Order of two Bloch levels at k = (0, 0, 1/2) in a monoclinic lattice with space group P2₁/m

A particle in the infinite continuum has H = −∇² + V, with

V = 0.4 C₁ + 0.3 C₂ − 0.4 C₃
C₁ = cos x
C₂ = sin x sin y
C₃ = sin y sin z

The coordinates are the phases bᵢ·r of the cell's reciprocal basis, so ∇² = ∂x² + 0.5∂x∂z + 0.75∂y² + 2∂z², with energies in units of ħ²b₁²/2m. Reciprocal vectors G = (h, j, l) have integer entries, and |G|² = h² + 0.5hl + 0.75j² + 2l².

At Bloch vector k = (0, 0, 1/2), sector A is even under (x, y, z) → (x, −y + π, z), and odd under (−x, y + π, −z). Sector B is even under (−x, −y, −z) and (x, −y + π, z). Bound their lowest levels, E_A and E_B, and Δ = E_B − E_A.

Bounds are rounded outwards (lower ones down, upper ones up). Percentages, and bounds on Δ for this V, come from the printed numbers.

Term by term V ≥ −(0.4×1 + 0.3×1 + 0.4×1) = −1.1, and subdividing the cell proves V ≥ v = −0.901.

Sector A has symmetrized waves of kinetic energy 0.5, 1.25, 1.25, …, of which ten are needed.

function | kinetic energy t | mean square
f₁ = sin(z/2) | 0.5 | 1/2
f₂ = sin(x − z/2) | 1.25 | 1/2
f₃ = sin y cos(z/2) | 1.25 | 1/4
f₄ = sin(x + z/2) | 1.75 | 1/2
f₅ = cos(x − z/2) sin y | 2 | 1/4
f₆ = cos(x + z/2) sin y | 2.5 | 1/4
f₇ = sin(2x − z/2) | 4 | 1/2
f₈ = cos(2x − z/2) sin y | 4.75 | 1/4
f₉ = sin y cos(3z/2) | 5.25 | 1/4
f₁₀ = cos(x − 3z/2) sin y | 5.5 | 1/4

C₁f₁ = −(1/2) f₂ + (1/2) f₄
C₂f₁ = (1/2) f₅ − (1/2) f₆
C₃f₁ = (1/2) f₃ − (1/2) f₉
Vf₁ = −0.2 f₂ − 0.2 f₃ + 0.2 f₄ + 0.15 f₅ − 0.15 f₆ + 0.2 f₉
C₁f₂ = −(1/2) f₁ + (1/2) f₇
C₂f₂ = (1/2) f₃ − (1/2) f₈
C₃f₂ = −(1/2) f₆ + (1/2) f₁₀
Vf₂ = −0.2 f₁ + 0.15 f₃ + 0.2 f₆ + 0.2 f₇ − 0.15 f₈ − 0.2 f₁₀

So f₁ has energy θ = 0.5, and squared couplings (after normalization) w₂ = 0.2² = 0.04, w₃ = 0.2²/2 = 0.02, w₄ = 0.2² = 0.04, w₅ = 0.15²/2 = 0.01125, w₆ = 0.15²/2 = 0.01125 and w₉ = 0.2²/2 = 0.02. Orthogonal to f₁ and f₂, H ≥ t + v ≥ 1.25 − 0.901 = 0.349. So E = 0.232 is a lower bound if the Schur complement of H − E on f₁ and f₂ is nonnegative. Each other function lowers that by at most the product of its couplings over t + v − E, which leaves 1/2 × [[a, b], [b, c]], with
a = 0.268 − 0.02/0.117 − 0.04/0.617 − 0.01125/0.867 − 0.01125/1.367 − 0.02/4.117 ≥ 0.0061
c = 1.018 − 0.01125/0.117 − 0.02/1.367 − 0.04/2.867 − 0.01125/3.617 − 0.02/4.367 ≥ 0.8855
|b| = |−0.2 + 0.015/0.117 + 0.015/1.367| ≤ 0.0609
As a > 0 and ac ≥ b², E_A ≥ 0.232. From above, f₁ + u f₂ has energy (0.5 − 0.4 u + 1.25 u²)/(1 + u²), and u = 0.25 gives E_A ≤ 0.450.

Sector B starts at t = 0.5, 1.25, 1.25, …, of which ten are needed.

function | t | mean square
g₁ = cos(z/2) | 0.5 | 1/2
g₂ = cos(x − z/2) | 1.25 | 1/2
g₃ = sin y sin(z/2) | 1.25 | 1/4
g₄ = cos(x + z/2) | 1.75 | 1/2
g₅ = sin(x − z/2) sin y | 2 | 1/4
g₆ = sin(x + z/2) sin y | 2.5 | 1/4
g₇ = cos(2x − z/2) | 4 | 1/2
g₈ = sin(2x − z/2) sin y | 4.75 | 1/4
g₉ = sin y sin(3z/2) | 5.25 | 1/4
g₁₀ = sin(x − 3z/2) sin y | 5.5 | 1/4

C₁g₁ = (1/2) g₂ + (1/2) g₄
C₂g₁ = (1/2) g₅ + (1/2) g₆
C₃g₁ = (1/2) g₃ + (1/2) g₉
Vg₁ = 0.2 g₂ − 0.2 g₃ + 0.2 g₄ + 0.15 g₅ + 0.15 g₆ − 0.2 g₉
C₁g₂ = (1/2) g₁ + (1/2) g₇
C₂g₂ = (1/2) g₃ + (1/2) g₈
C₃g₂ = (1/2) g₆ − (1/2) g₁₀
Vg₂ = 0.2 g₁ + 0.15 g₃ − 0.2 g₆ + 0.2 g₇ + 0.15 g₈ + 0.2 g₁₀

Here θ = 0.5, and w₂ = 0.2² = 0.04, w₃ = 0.2²/2 = 0.02, w₄ = 0.2² = 0.04, w₅ = 0.15²/2 = 0.01125, w₆ = 0.15²/2 = 0.01125 and w₉ = 0.2²/2 = 0.02. Keeping g₁ and g₂, with E = 0.19 below 1.25 − 0.901:
a = 0.31 − 0.02/0.159 − 0.04/0.659 − 0.01125/0.909 − 0.01125/1.409 − 0.02/4.159 ≥ 0.0983
c = 1.06 − 0.01125/0.159 − 0.02/1.409 − 0.04/2.909 − 0.01125/3.659 − 0.02/4.409 ≥ 0.9536
|b| = |0.2 + 0.015/0.159 + 0.015/1.409| ≤ 0.305
As a > 0 and ac ≥ b², E_B ≥ 0.19. From above, g₁ + u g₂ has energy (0.5 + 0.4 u + 1.25 u²)/(1 + u²), and u = −0.25 gives E_B ≤ 0.450.

So far −0.26 ≤ Δ ≤ 0.218, which leaves the order open. Now let P project on a sector's n functions of least kinetic energy, listed above or not. Ritz's upper bound ignores the rest. Schur's lower bound keeps the couplings to them, but lowers V to −0.901 among them. Aronszajn's lowers W = V + 0.901 ≥ 0 to WP(PWP)⁻¹PW, and also bounds the second level, which Temple's inequality needs.

sector | n | Ritz (upper) | Schur | Aronszajn | Temple | (upper − best lower)/splitting | time
A | 1 | 0.50 | 0.13 | 0.19 | no bound | 5926% | 5 ms
A | 3 | 0.435 | 0.318 | 0.335 | 0.267 | 1912% | 3 ms
A | 7 | 0.3861 | 0.3794 | 0.3796 | 0.3494 | 124% | 5 ms
A | 16 | 0.38087 | 0.38052 | 0.38053 | 0.37818 | 6.5% | 6 ms
A | 36 | 0.3805685 | 0.3805655 | 0.3805655 | 0.3805197 | 0.057% | 9 ms
A | 81 | 0.38056568 | 0.38056567 | 0.38056567 | 0.38056552 | 0.00019% | 18 ms
B | 1 | 0.50 | 0.13 | 0.19 | no bound | 5926% | 5 ms
B | 3 | 0.418 | 0.325 | 0.335 | 0.219 | 1587% | 5 ms
B | 7 | 0.3811 | 0.3742 | 0.3743 | 0.3455 | 130% | 6 ms
B | 16 | 0.37571 | 0.37526 | 0.37528 | 0.37264 | 8.2% | 6 ms
B | 36 | 0.3753377 | 0.3753347 | 0.3753347 | 0.3752913 | 0.057% | 9 ms
B | 81 | 0.37533489 | 0.37533487 | 0.37533487 | 0.37533473 | 0.00038% | 19 ms

Hence −0.00523081 ≤ Δ ≤ −0.00523078, and B is lower. Among all the levels at this k (uncertified), E_A is band 2 and E_B is band 1.

First-order perturbation theory gives Δ = 0, missing the splitting. Second order gives 0.5 − 0.06/0.75 − 0.04/1.25 − 0.01125/1.5 − 0.01125/2 − 0.02/4.75 ≈ 0.3707 for A, which is provably too low, by about 189% of |Δ|. For B it gives 0.5 − 0.06/0.75 − 0.04/1.25 − 0.01125/1.5 − 0.01125/2 − 0.02/4.75 ≈ 0.3707, which is provably too low, by about 89% of |Δ|.

By Hellmann–Feynman, ⟨C⟩ is a level's slope in that term's amplitude. Every term has mean 0 in f₁ and g₁. The means in the converged states are uncertified.

term | mean in state A | in state B
C₁ | −0.36 | −0.37
C₂ | −0.08 | −0.09
C₃ | 0.15 | 0.16

Removing any one term leaves a proved |Δ| ≤ 0.000001.